A one-dimensional mixture of two Bose gases and three Fermi gases with contact repulsion

Spinless particles fill an infinite line, with ħ = 1, total density 1 and pair potentials λc δ(x − x′). We bound the ground-state energy per particle, E, at λ = 0.02, 0.2, 0.5 and 5.

Species | Density | Mass | c with A | c with B | c with C | c with D | c with E
A (boson) | 0.4 | 1 | 2 | 1 | 2 | 2 | 1
B (boson) | 0.2 | 1 | 1 | 3 | 1 | 0 | 0
C (fermion) | 0.2 | 1 | 2 | 1 | – | 4 | 3
D (fermion) | 0.1 | 1 | 2 | 0 | 4 | – | 2
E (fermion) | 0.1 | 1 | 1 | 0 | 3 | 2 | –

Bounds on E and e(γ) are rounded outwards (lower ones down, upper ones up). Gaps come from the printed numbers.

A Lieb–Liniger gas of density n, inverse mass μ and coupling g has the energy density μn³e(γ)/2, with γ = g/(μn). Here e rises from γ at weak coupling to π²/3, and is enclosed from its integral equation, at the unrounded γ. The lowest state of any symmetry is bosonic, so this is a lower bound for any set of species that share μ and g. Split H into such pieces, where the μ's of those that hold a species add to at most its 1/mass, and the g's of those that hold a pair to at most its λc. The pieces' energies add to a lower bound. Like fermions never meet, so their coupling counts as ∞.

λ | Piece | n | μ | g | γ | e(γ) ≥ | Energy
0.02 | ACDE | 0.8 | 0.049 | 0.02 | 0.510 | 0.3722 | 0.00467
0.02 | ABC | 0.8 | 0.056 | 0.02 | 0.446 | 0.3326 | 0.00477
0.02 | CDE | 0.4 | 0.019 | 0.02 | 2.63 | 1.250 | 0.00076
0.02 | CD | 0.3 | 0.022 | 0.04 | 6.06 | 1.926 | 0.00057
0.02 | CE | 0.3 | 0.011 | 0.02 | 6.06 | 1.926 | 0.00029
0.02 | B | 0.2 | 0.944 | 0.04 | 0.212 | 0.1733 | 0.00065
0.02 | C | 0.2 | 0.843 | ∞ | ∞ | 3.289 | 0.01109
0.02 | D | 0.1 | 0.91 | ∞ | ∞ | 3.289 | 0.00150
0.02 | E | 0.1 | 0.921 | ∞ | ∞ | 3.289 | 0.00151
So E ≥ 0.0258. Unused coupling: AD 0.02.
0.2 | ACDE | 0.8 | 0.35 | 0.2 | 0.714 | 0.49066 | 0.04396
0.2 | ABC | 0.8 | 0.35 | 0.2 | 0.714 | 0.49066 | 0.04396
0.2 | CDE | 0.4 | 0.12 | 0.2 | 4.17 | 1.6180 | 0.00621
0.2 | CD | 0.3 | 0.12 | 0.4 | 11.1 | 2.3836 | 0.00386
0.2 | CE | 0.3 | 0.0592 | 0.2 | 11.3 | 2.3926 | 0.00191
0.2 | B | 0.2 | 0.65 | 0.4 | 3.08 | 1.3720 | 0.00357
0.2 | C | 0.2 | 0.0008 | ∞ | ∞ | 3.2898 | 0.00001
0.2 | D | 0.1 | 0.41 | ∞ | ∞ | 3.2898 | 0.00067
0.2 | E | 0.1 | 0.4708 | ∞ | ∞ | 3.2898 | 0.00077
So E ≥ 0.104. Unused coupling: AD 0.2.
0.5 | ACDE | 0.8 | 0.47 | 0.5 | 1.33 | 0.7908 | 0.0951
0.5 | ABC | 0.8 | 0.43 | 0.5 | 1.45 | 0.8431 | 0.0928
0.5 | CDE | 0.4 | 0.0999 | 0.5 | 12.5 | 2.461 | 0.0079
0.5 | B | 0.2 | 0.57 | 1 | 8.77 | 2.215 | 0.0051
0.5 | C | 0.2 | 0.0001 | ∞ | ∞ | 3.289 | 1×10⁻⁶
0.5 | D | 0.1 | 0.4301 | ∞ | ∞ | 3.289 | 0.0007
0.5 | E | 0.1 | 0.4301 | ∞ | ∞ | 3.289 | 0.0007
So E ≥ 0.202. Unused coupling: AD 0.5, CD 1, CE 0.5.
5 | ACDE | 0.8 | 0.52 | 5 | 12.0 | 2.435 | 0.3241
5 | ABC | 0.8 | 0.48 | 5 | 13.0 | 2.486 | 0.3055
5 | DE | 0.2 | 0.48 | 5 | 52.1 | 3.051 | 0.0059
5 | B | 0.2 | 0.52 | 10 | 96.2 | 3.157 | 0.0066
So E ≥ 0.642. Unused coupling: AD 5, CD 15, CE 10.

From above, a group of species shares one Lieb–Liniger wavefunction, with μ averaged over its particles and g over its pairs. Groups that overlap are independent, and add the mean field λc n n′ for each two of their species. Separate domains divide the line; n is then the density inside one, and its energy is weighted by its share.

λ | Group | Domain (share) | n | μ | g | γ | e(γ) ≤ | Energy
0.02 | A | 1 (1) | 0.4 | 1 | 0.04 | 0.100 | 0.08724 | 0.00279
0.02 | B | 1 (1) | 0.2 | 1 | 0.06 | 0.300 | 0.2361 | 0.00094
0.02 | C | 1 (1) | 0.2 | 1 | ∞ | ∞ | 3.290 | 0.01316
0.02 | D | 1 (1) | 0.1 | 1 | ∞ | ∞ | 3.290 | 0.00165
0.02 | E | 1 (1) | 0.1 | 1 | ∞ | ∞ | 3.290 | 0.00165
Mean field adds 0.01120, so E ≤ 0.0314.
0.2 | A | 1 (1) | 0.4 | 1 | 0.4 | 1.00 | 0.6393 | 0.0205
0.2 | B | 1 (1) | 0.2 | 1 | 0.6 | 3.00 | 1.353 | 0.0054
0.2 | C | 1 (1) | 0.2 | 1 | ∞ | ∞ | 3.290 | 0.0132
0.2 | D | 1 (1) | 0.1 | 1 | ∞ | ∞ | 3.290 | 0.0016
0.2 | E | 1 (1) | 0.1 | 1 | ∞ | ∞ | 3.290 | 0.0016
Mean field adds 0.1120, so E ≤ 0.155.
0.5 | A | 1 (0.66) | 20/33 | 1 | 1 | 1.65 | 0.9220 | 0.0677
0.5 | C | 1 (0.66) | 10/33 | 1 | ∞ | ∞ | 3.290 | 0.0302
0.5 | B | 2 (0.34) | 10/17 | 1 | 1.5 | 2.55 | 1.227 | 0.0425
0.5 | D | 2 (0.34) | 5/17 | 1 | ∞ | ∞ | 3.290 | 0.0142
0.5 | E | 2 (0.34) | 5/17 | 1 | ∞ | ∞ | 3.290 | 0.0142
Mean field adds 0.1506, so E ≤ 0.320.
5 | A | 1 (0.43) | 40/43 | 1 | 10 | 10.8 | 2.362 | 0.4088
5 | B | 2 (0.31) | 20/31 | 1 | 15 | 23.3 | 2.793 | 0.1163
5 | DE | 2 (0.31) | 20/31 | 1 | ∞ | ∞ | 3.290 | 0.1369
5 | C | 3 (0.26) | 10/13 | 1 | ∞ | ∞ | 3.290 | 0.1947
So E ≤ 0.857.

Method | λ = 0.02 | λ = 0.2 | λ = 0.5 | λ = 5
E ≥, pieces of one species (0.04 s per λ) | 0.0201 | 0.042 | 0.063 | 0.119
E ≥, pieces of up to two species (0.1 s) | 0.0234 | 0.077 | 0.135 | 0.341
E ≥, pieces of up to three species (0.2 s) | 0.0250 | 0.097 | 0.182 | 0.558
E ≥, pieces of up to four species (0.2 s) | 0.0258 | 0.104 | 0.202 | 0.642
E ≥, pieces of up to five species (0.2 s) | 0.0258 | 0.104 | 0.202 | 0.642
E ≤, all independent | 0.0314 | 0.155 | 0.344 | 2.920
E ≤, one group | 1.6450 | 1.645 | 1.645 | 1.645
E ≤, all apart | 0.1988 | 0.437 | 0.643 | 1.353
E ≤, best grouping | 0.0314 | 0.155 | 0.320 | 0.857
best gap/upper bound | 18% | 33% | 37% | 25%